The one-dimensional soft-Coulomb model of [H–He–He–H]²⁺

Four electrons on a continuous line repel by w(r) = 1/√(r² + 0.25), in atomic units. Fixed nuclei of charges 1, 2, 2 and 1 at x = −2.25, −0.75, 0.75 and 2.25 attract each with v(x) = −1/√((x + 2.25)² + 0.25) − 2/√((x + 0.75)² + 0.25) − 2/√((x − 0.75)² + 0.25) − 1/√((x − 2.25)² + 0.25). E is the lowest singlet, and E′ the second singlet. Nuclear repulsion is not included.

Bounds, including those on v, orbital energies and Onsager's cost, are rounded outwards (lower ones down, upper ones up). Gaps and the percentage recovered come from the printed numbers.

Cutting the line at ±8 with Neumann conditions can only lower E, and v ≥ −0.775 outside. With one, two, three or four electrons out there, their repulsion dropped and the rest bounded as below, the energy is at least −12.760 − 0.775 = −13.535, −9.745 − 2 × 0.775 = −11.295, −5.404 − 3 × 0.775 = −7.729 or −4 × 0.775 = −3.100. So a lower bound for |x| < 8 holds on the whole line, up to −13.535.

At the nuclei, v(0.75) = −1/√9.25 − 2/√2.5 − 4 − 1/√2.5 = −6.226 and v(2.25) = −1/√20.5 − 2/√9.25 − 2/√2.5 − 2 = −4.143. Inside the cuts, orbitals 1 to 4 have energies of at least −5.404, −4.562, −3.489, −2.938. Dropping w gives E ≥ −2 × 5.404 − 2 × 4.562 = −19.932.

Onsager: w is positive definite, so the four electrons with countercharges 0.6, 1.2, 1.2 and 0.6 at −2.25, −0.75, 0.75 and 2.25 have energy ≥ 0, self-terms included. In place of their repulsion, v becomes −0.4/√((x + 2.25)² + 0.25) − 0.8/√((x + 0.75)² + 0.25) − 0.8/√((x − 0.75)² + 0.25) − 0.4/√((x − 2.25)² + 0.25), at a cost of ½(4 + 0.6² + 1.2² + 1.2² + 0.6²)w(0) + 2.88w(1.5) + 1.44w(3) + 0.36w(4.5) ≤ 9.975. The new levels inside the cuts give E ≥ −2 × 2.054 − 2 × 1.500 − 9.975 = −17.083, recovering 58% of w's effect (about 4.94).

A preliminary trial state gives E ≤ −14.97. Bazley's inequality w ≥ P[P(w + c)⁻¹P]⁻¹P − c holds for any projection P and shift c > 0. If P keeps the orbital products with energy under the cutoff −14.97 + 6c, all others stay at or above −14.97, and a finite matrix gives the bound. Projected singly, the pairs in the orbitals (1,1,2,2), even or odd under exchange, would trade means for harmonic means:
pair | number | ⟨w⟩ | 1/⟨1/(w + 0.2)⟩ − 0.2
(1,1) even | 1 | 1.179 | 0.988
(1,2) odd | 3 | 0.978 − 0.311 ≈ 0.667 | 0.594
(1,2) even | 1 | 0.978 + 0.311 ≈ 1.289 | 1.101
(2,2) even | 1 | 0.957 | 0.707
First order is about −19.932 + 1.179 + 3 × 0.667 + 1.289 + 0.957 ≈ −14.506. The cutoff −13.77 keeps 89 singlets and gives −15.052. The best trial state's main configurations in the first eight orbitals have these uncertified weights.
orbitals | energy | in that matrix's lowest state | in the best trial state
(1,1,2,2) | −2 × 5.404 − 2 × 4.562 = −19.932 | 0.7356 | 0.7173
(1,1,2,4) | −2 × 5.404 − 4.562 − 2.938 = −18.308 | 0.1652 | 0.1751
(1,2,2,3) | −5.404 − 2 × 4.562 − 3.489 = −18.017 | 0.0745 | 0.0771
(1,1,3,3) | −2 × 5.404 − 2 × 3.489 = −17.786 | 0.0152 | 0.0169
(1,2,3,4) | −5.404 − 4.562 − 3.489 − 2.938 = −16.393 | 0.0029 | 0.0035
(1,1,4,4) | −2 × 5.404 − 2 × 2.938 = −16.684 | 0.0015 | 0.0018
(2,2,4,4) | −2 × 4.562 − 2 × 2.938 = −15.000 | 0.0007 | 0.0011
all others | – | 0.0044 | 0.0072

Rayleigh–Ritz with walls at ±8 gives upper bounds, and gaps are relative to w's effect, 4.94.
c | cutoff | Neumann states | lower | upper | gap | time
0.2 | −13.77 | 89 | −15.052 | −14.981 | 1.4% | 90 ms
0.5 | −11.97 | 239 | −15.019 | −14.986 | 0.67% | 0.13 s
1 | −8.97 | 896 | −15.002 | −14.989 | 0.26% | 0.45 s
At the fixed cutoff −11.97, c = 0.025 gives −15.038, c = 0.25 gives −15.027, c = 0.5 gives −15.019 and c = 0.55 gives only the omitted states' −11.97 − 6 × 0.55 = −15.27. Altogether −15.002 ≤ E ≤ −14.989.

The same method encloses the other state.
state | bound without w (inside the cuts) | main orbitals and weight | lower | upper | minus E
second singlet | −18.859 | (1,1,2,3), 73% | −14.235 | −14.222 | [0.754, 0.780]

Moving the four nuclei gives:
spacings | nuclear repulsion | that plus E | E′ − E
0.5, 0.5, 0.5 | 8w(0.5) + 4w(1) + w(1.5) = 15.5239 | [−5.002, −4.974] | [1.325, 1.376]
1, 1, 1 | 8w(1) + 4w(2) + w(3) = 9.4245 | [−7.994, −7.976] | [1.050, 1.095]
1.5, 1.5, 1.5 | 8w(1.5) + 4w(3) + w(4.5) = 6.5957 | [−8.407, −8.393] | [0.754, 0.780]
2, 2, 2 | 8w(2) + 4w(4) + w(6) = 5.0389 | [−8.334, −8.304] | [0.516, 0.574]
3, 3, 3 | 8w(3) + 4w(6) + w(9) = 3.4057 | [−8.146, −8.089] | [0.252, 0.353]
So along this path the total has a local minimum between (1, 1, 1) and (2, 2, 2).